Cutting planes from counting electrons and coupling spins: 6 electrons in 6 orbitals of Ge₂ at 2.05 Å

Ge₂, with its nuclei 2.05 Å apart along z. We keep 6 electrons in 6 delocalized RHF/def2-TZVP orbitals, named by their main parts, and freeze the other 58. Filled in the mean field: 1 = sp(Ge1) − sp(Ge2), 2 = sp(Ge1) + sp(Ge2), 3 = π(Ge1–Ge2). Empty: 4 = p(Ge1) + p(Ge2), 5 = π*(Ge1–Ge2), 6 = p(Ge1) − p(Ge2).

H = Σ h_pq E_pq + ½ Σ (pq|rs)(E_pq E_rs − δ_qr E_ps), where E_pq = a_p†a_q + b_p†b_q, and a and b annihilate up and down electrons. Our bounds are for this finite model, defined by these rounded integrals, with h_pq = h_qp, (pq|rs) = (qp|rs) = (rs|pq) and all others zero. All energies are in millihartree.
h11 = −1735, h22 = −1636, h33 = −1592, h44 = −1572, h55 = −1423, h66 = −1423
(11|11) = 302, (11|22) = 294, (11|33) = 269, (11|44) = 272, (11|55) = 282, (11|66) = 283, (22|22) = 293, (22|33) = 248, (22|44) = 253, (22|55) = 267, (22|66) = 267, (33|33) = 307, (33|44) = 271, (33|55) = 287, (33|66) = 264, (44|44) = 292, (44|55) = 262, (44|66) = 286, (55|55) = 292, (55|66) = 266, (66|66) = 292
(12|12) = 135, (13|13) = 23, (14|14) = 29, (15|15) = 49, (16|16) = 50, (23|23) = 21, (24|24) = 28, (25|25) = 33, (26|26) = 33, (34|34) = 14, (35|35) = 70, (36|36) = 9, (45|45) = 9, (46|46) = 82, (56|56) = 13
(12|35) = 79, (12|46) = 89, (13|25) = 26, (14|26) = 30, (15|23) = 32, (16|24) = 37, (34|56) = 12, (35|46) = 58, (36|45) = 9

How far can a lower bound on the energy E of the lowest singlet be raised by linear inequalities that can be derived by hand, with no new matrix conditions? The variational 2-RDM (two-electron reduced density matrix) lower bound, or bootstrap, is a semidefinite program. Its unknowns are the one- and two-body moments (expectation values), and it minimizes ⟨H⟩ under conditions that the true state meets. The moments that it finds, the minimizer, need not be those of any state. They can be taken real, and averaged over spin rotations and the changes of orbitals' signs that leave H unchanged. We start with the sum rules ⟨N⟩ = 6, ⟨E_pq N⟩ = 6⟨E_pq⟩ and ⟨S²⟩ = 0, and with ⟨O†O⟩ ≥ 0 for every O that removes two electrons (the P condition), adds two (Q) or moves one (G). At each step we try several further conditions, and keep the cheapest that gains at least two thirds as much as the best.

For orbital 1, say, α1 = a1†a1, β1 = b1†b1, α1′ = 1 − α1, n1 = E11, m1 = 2 − n1, S1 is its spin, and z1, s1 and d1 project on zero, single and double occupation. A configuration lists the number of electrons in each orbital. The upper bound comes from a truncated configuration-interaction (CI) trial state, here CI in the configurations 222000, 220200, 220020, 112101, 022002, 202200, 022200, 202002, 022020, 220002, 202020 and 020220, at −6174.691. Its main configurations, with their weights rounded down, are 222000 90.3%, 220200 3.2%, 220020 2.4%, 112101 1.7%, 022200 0.50%, 022002 0.46%. We build several such states with the help of full CI, which is affordable here, and pick one with a small error. Full CI also guides the search, by showing how much is left to gain. Numbers are computed in floating point unless they are called proved. Proved bounds are rounded outwards. Unproved energies and gains can be off by 1 in their last digit, as we round them so that they add up. Working uses the printed numbers, an expectation value given without working uses the unrounded moments, and a 0 may be a small number rounded.

Step 1. P, Q and G give −6192.729, which leaves a gap of 18.038. We show a few of the moments, rounded, in units of 10⁻³. We mostly pick ones that differ a lot from the trial state's, or that a test below depends on.
moment | meaning | trial state | minimizer
d6 | orbital 6 doubly occupied | 8 | 26
m3 | holes in π(Ge1–Ge2) | 117 | 505
n4 | electrons in orbital 4 | 103 | 541
z1 | orbital 1 empty | 13 | 33
m1n6 | holes in orbital 1 times electrons in orbital 6 | 36 | 112
S1·S6 | spin correlation of orbital 1 and orbital 6 | −2 | −6
E53E64 | electrons from π(Ge1–Ge2) to π*(Ge1–Ge2) and from orbital 4 to orbital 6 | 0 | −123
Against the trial state, the minimizer changes the terms of H that move no electrons by +34.21. Among the others, it saves most on moving two electrons from π(Ge1–Ge2) and orbital 4 to π*(Ge1–Ge2) and orbital 6 (−14.37), then a pair from orbital 1 to π*(Ge1–Ge2) (−6.95), then two electrons from orbitals 1 and 2 to π(Ge1–Ge2) and π*(Ge1–Ge2) (−6.49).
With K = n4 + n5 + n6 electrons excited, ⟨K(K − 1)⟩/⟨K⟩ would be 1 for double excitations alone. It is 1.02 in the trial state and 1.30 in the minimizer, whose excitations come in larger bunches.

To find the numbered tests, we scan thousands of simple inequalities at the minimizer, and pick a few that it breaks, favouring short ones with a large estimated gain. For contrast, we sometimes add one that it meets.

(1) The spin of orbital 6 can't pair fully with orbitals 1 and 4 at once. They have spin j ≤ 1, and its product with a spin ½ is at least −(j + 1)/2. So S6·(S1 + S4) ≥ −s6.
⟨s6 + S1·S6 + S4·S6⟩ = 8 + (−6) + (−15) = −13, which is impossible. The trial state gives 2.7. Mixing in 13/15.7 ≈ 83% of the trial state would repair it, so alone it can close at most that much of the gap.

(2) The spin of orbital 2 can couple to orbital 1 only while that holds one electron, and S1·S2 is −¾ in a singlet and ¼ in a triplet. So S1·S2 ≥ −¾ s1.
⟨¾ s1 + S1·S2⟩ = ¾(28) + (−31) = −10, which is impossible. The trial state gives 0.3.

(3) An orbital that is empty or doubly occupied acts as a spin ½ (Anderson's pseudospin), which adding a pair flips. W = ¼[(n5 − 1)(n6 − 1) + (E56² + E65²)] is a product of the pseudospins of π*(Ge1–Ge2) and orbital 6. It is ¼ or −¾ if neither is singly occupied, and otherwise 0. So W ≤ ¼(1 − s6).
⟨¼(1 − s6) − W⟩ = ⟨¼ n5 + ½ d6 − ¼ n5n6 − ½ E65²⟩ = ¼(89) + ½(26) − ¼(80) − ½(25) = 2.75, so it holds. The trial state gives 17.4.

(4) X = α1′ + α2′ − β6 takes integer values, so X(X − 1) ≥ 0.
⟨½X(X − 1)⟩ = ⟨β6 + α1′α2′ − α1′β6 − α2′β6⟩ = 30 + 3 − 26 − 23 = −16, which is impossible. The trial state gives 0.9.

A condition's cost is its number of Lagrange multipliers: one for an equation or inequality, and r(r + 1)/2 for each spin block with r rows, which makes 2034 for P, Q and G. Its gain is the rise in the bound when we add it and solve again.
condition | cost | gain
(1) alone | 1 | 0.219
(2) alone | 1 | 0.481
(4) alone | 1 | 0.462
(2) for every choice of orbitals | 30 | 0.752
(3) for every choice of orbitals | 30 | 0.000
(1) for every choice of orbitals | 60 | 0.765
(4) for every choice of orbitals | 60 | 1.170
We keep (4) for every choice of orbitals, and the gap falls to 16.868.

Step 2.
moment | meaning | trial state | minimizer
d5 | π*(Ge1–Ge2) doubly occupied | 29 | 43
n4 | electrons in orbital 4 | 103 | 561
S3·S4 | spin correlation of π(Ge1–Ge2) and orbital 4 | 0 | −213
S3·S6 | spin correlation of π(Ge1–Ge2) and orbital 6 | 0 | 11
E53E64 | electrons from π(Ge1–Ge2) to π*(Ge1–Ge2) and from orbital 4 to orbital 6 | 0 | −140
⟨K(K − 1)⟩/⟨K⟩ is 1.24, against 1.02 in the trial state.

(5) The spin of π(Ge1–Ge2) can couple to orbital 6 only while that holds one electron. So S3·S6 ≤ ¼ s6.
⟨¼ s6 − S3·S6⟩ = ¼(10) − 11 = −8.5, which is impossible. The trial state gives 4.4. So alone it can close at most 8.5/12.9 ≈ 66% of the gap.

(6) W = S3·S5 − S2·S5 vanishes unless π*(Ge1–Ge2) has an unpaired electron. If only orbital 3 has one too, W ≥ −¾, and if only 2 has, W ≥ −¼. If both have, W is 0 in the quartet and ±½√3 in the doublets. So, rounding down, W ≥ −⅞ s5.
⟨⅞ s5 + S3·S5 − S2·S5⟩ = ⅞(3) + (−10) − 6 ≈ −13.4, which is impossible. The trial state gives 0.

(7) The spin of π*(Ge1–Ge2) can't pair fully with π(Ge1–Ge2) and orbital 6 at once. They have spin j ≤ 1. So S5·(S3 + S6) ≥ −s5.
⟨s5 + S3·S5 + S5·S6⟩ = 3 + (−10) + (−2) = −9, which is impossible. The trial state gives 0.

condition | cost | gain
(5) alone | 1 | 0.275
(6) alone | 1 | 0.351
(7) alone | 1 | 0.289
(5) for every choice of orbitals | 30 | 0.605
(2) for every choice of orbitals | 30 | 0.298
(7) for every choice of orbitals | 60 | 0.600
(1) for every choice of orbitals | 60 | 0.600
(6) for every choice of orbitals | 120 | 0.665
We keep (5) for every choice of orbitals, and the gap falls to 16.263.

Step 3.
moment | meaning | trial state | minimizer
n4 | electrons in orbital 4 | 103 | 554
m1n6 | holes in orbital 1 times electrons in orbital 6 | 36 | 113
m2n6 | holes in orbital 2 times electrons in orbital 6 | 30 | 65
S3·S4 | spin correlation of π(Ge1–Ge2) and orbital 4 | 0 | −234
E53E64 | electrons from π(Ge1–Ge2) to π*(Ge1–Ge2) and from orbital 4 to orbital 6 | 0 | −143
⟨K(K − 1)⟩/⟨K⟩ is 1.21, against 1.02 in the trial state.

(8) X = α1′ + α2′ − α6 takes integer values, so X(X − 1) ≥ 0.
⟨½X(X − 1)⟩ = ⟨α6 + α1′α2′ − α1′α6 − α2′α6⟩ = 32 + 11 − 31 − 15 = −3, which is impossible. The trial state gives 0.7. So alone it can close at most 3/3.7 ≈ 81% of the gap.

condition | cost | gain
(8) alone | 1 | 0.167
(8) for every choice of orbitals | 20 | 0.170
(7) for every choice of orbitals | 60 | 0.089
(6) for every choice of orbitals | 120 | 0.073
The last addition has cut the gain of (6) for every choice of orbitals from 0.665 to 0.073. We keep (8) alone, and the gap falls to 16.096.

One more scan finds no promising inequality that differs much from the earlier tests, so we stop.

Erdahl's T1 condition is ⟨O†O + OO†⟩ ≥ 0 for any sum O of products of three annihilators. The three-body terms cancel. T2 is like T1, but for products of a creator followed by two annihilators. T2′ extends T2 by letting each of its two squares add its own single annihilators, on any of the same orbitals, to O.
These three additions cost 91, and close 11% of the gap. Leaving out each addition in turn would lose 0.859, 0.513 and 0.167. For comparison, P, Q and G would leave 6.362 with all of T1 at a cost of 2695, or 2.394 with all of T2′ at a cost of 30201. On top of all of T2′, our inequalities would add next to nothing.

For the conditions that we kept, the Lagrange multipliers write H as a constant plus terms with nonnegative expectation values (a sum-of-squares certificate, too long to print). Rounding them and the trial state, checking in exact arithmetic and rounding the result outwards proves −6190.788 ≤ E ≤ −6174.691.
Evaluating the certificate in the trial state shows where the remaining gap is, rounded so as to add up: 3.137 in P, 5.534 in Q, 5.925 in G, 1.173 in (4) for every choice of orbitals, 0.257 in (5) for every choice of orbitals and 0.070 in (8). Full CI gives −6176.700, so 2.009 of the gap is the trial state's own error.